Weighted clusters for the spin-1 Heisenberg model with single-ion anisotropy on the square lattice, Δ = 1, D = −0.5

Spins 1 sit on the infinite square lattice. Its 2D cell has one site (A), and A(1,0) is A shifted by (1,0) cells. Each cell's two bonds are equivalent, with J = 1: A–A(1,0), A–A(0,1).
H = Σ J (SˣᵢSˣⱼ + SʸᵢSʸⱼ + Δ SᶻᵢSᶻⱼ) + D Σ (Sᶻᵢ)² counts each bond once, with Δ = 1, D = −0.5 and ħ = 1. Bound the ground-state energy per site, e.

Bounds are rounded outwards (lower ones down, upper ones up). Gaps and percentages come from the printed numbers.

Let t be the mean of ⟨SˣSˣ + SʸSʸ⟩ over the bonds, z that of ⟨SᶻSᶻ⟩ over the bonds and q that of ⟨(Sᶻ)²⟩ over the sites. Then e = 2t + 2z − 0.5 q. One bond splits by its total Sᶻ, with levels −2, 1, −1, −1, 1, 1. (Sᶻ)² is 0 or 1. Term by term, e ≥ −2 × 2 − 0.5 = −4.5000.

Any state bounds e from above. These repeat a unit along the given cell vectors, perhaps with commuting or disjoint gates on top, so that interval arithmetic can evaluate them on the infinite lattice.
optimized unit | repeated by | e ≤
two unentangled spins | (1,1) (1,−1) | −2.5 + 10⁻⁶
one 10-site cluster | (3,−1) (1,3) | −2.6700
one 10-site and one 8-site cluster joined by six 3-site gates | (3,3) (3,−3) | −2.7435

For Anderson's cluster bound, spread one cell's total couplings, 2 for t, 2 for z and −0.5 for q, over the matching terms in a cluster, to make an operator W. Averaged over its symmetry copies, ⟨W⟩ = e in the ground state, so e ≥ λ for its lowest eigenvalue λ. The weights can be tuned, and other terms added with weights that cancel over equivalent places, since neither changes that average. These are five of 17 clusters tried with tuned weights, each the best trade-off of bound and simplicity in its size range, except II, picked as a weaker contrast:
I, A with three of its four neighbours: A, A(−1,0), A(0,1), A(0,−1)
II, a square: A, A(1,0), A(1,1), A(0,1)
III, A with its four neighbours: A, A(1,0), A(−1,0), A(0,1), A(0,−1)
IV, a square with two of its eight neighbours and one further site: A, A(1,0), A(1,1), A(0,1), A(−1,1), A(0,2), A(−1,2)
V, A with its four neighbours and four further sites: A, A(1,0), A(−1,0), A(0,1), A(0,−1), A(1,1), A(1,−1), A(−1,1), A(−1,−1)

The table has certified lower bounds on e, with the number of free weights in brackets. The gap is from a row's best bound to the best trial state's energy, relative to 2.4102, that state's depth below the infinite-temperature energy −1/3.
cluster | sites | bonds | equal weights | tuned weights | added pair terms | added three-site terms | gap | seconds
I | 4 | 3 | −3.1029 | −3.0319 (4) | −3.0319 (5) | −3.0319 (7) | 12% | 0.4
II | 4 | 4 | −3.3480 | none free | none free | none free | 25% | 0.2
III | 5 | 4 | −2.9594 | −2.8781 (1) | none free | none free | 5.6% | 0.8
IV | 7 | 8 | −3.0503 | −2.8779 (4) | −2.8676 (11) | −2.8669 (37) | 5.1% | 6
V | 9 | 12 | −2.9559 | −2.8612 (4) | −2.8408 (11) | not run | 4.0% | 8
On V, tuned weights close 45% of the gap from −2.9559 and added pair terms 9.6%.

Number the sites of III from 1 to 5. Each row's terms share its weight evenly.
for | terms | equal weight | mean in a ground state of that W | tuned weight
t | 1–2, 1–3, 1–4, 1–5 | 2 | −0.453 | 2
z | 1–2, 1–3, 1–4, 1–5 | 2 | −0.796 | 2
q | 1 | −0.1 | 0.830 | −0.92
q | 2, 3, 4, 5 | −0.4 | 0.948 | 0.42
Equal weights let q be 0.830 on site 1 but 0.948 on the equivalent site 2. Tuning gives these two terms the weights −0.92 and 0.11, and both means become 0.822 in a mixture of the tuned W's lowest states. For total Sᶻ = 0, 1, 2, 3, 4, W's lowest levels are −2.8782, −2.8776, −2.8775, −2.8780, −0.3703, and no other sector goes below the least of them. With these rounded weights, interval Cholesky factorization proves W ≥ −2.8782, so e ≥ −2.8782. The table's −2.8781 comes from a separate certificate, with the weights tuned to seven decimals.

The best lower bound is the table's entry for V with added pair terms, whose certificate isn't printed. So −2.8408 ≤ e ≤ −2.7435, which is 0.2435 to 0.3408 below the unentangled state's −2.5. Diagonalizing 10 sites with periods (3,−1) (1,3) gives an uncertified −2.8304.
uncertified mean | optimum of cluster V | best trial state | difference × coefficient in e
t | −0.5386 | −0.2593 | 0.5586
z | −0.6764 | −0.8791 | −0.4054
q | 0.8218 | 0.9335 | −0.0559
The last column adds up to 0.0973, which is cluster V's gap.

Retuning cluster IV, without added terms, at other values of D gives these bounds, beside its uncertified means:
D | e ≥ | t | z | q
−1.1 | −3.3966 | −0.40 | −0.81 | 0.90
−0.9 | −3.2190 | −0.44 | −0.77 | 0.88
−0.7 | −3.0456 | −0.49 | −0.73 | 0.85
−0.3 | −2.7179 | −0.65 | −0.60 | 0.78
−0.1 | −2.5690 | −0.76 | −0.49 | 0.71
0.3 | −2.3240 | −1.04 | −0.20 | 0.53
Used as a trial state at another D, the original ground state has energy e + (q)(D + 0.5), which can't be below that row's bound. Since e ≤ −2.7435, D = 0.3 gives q ≥ (−2.3240 + 2.7435)/0.8 ≥ 0.524.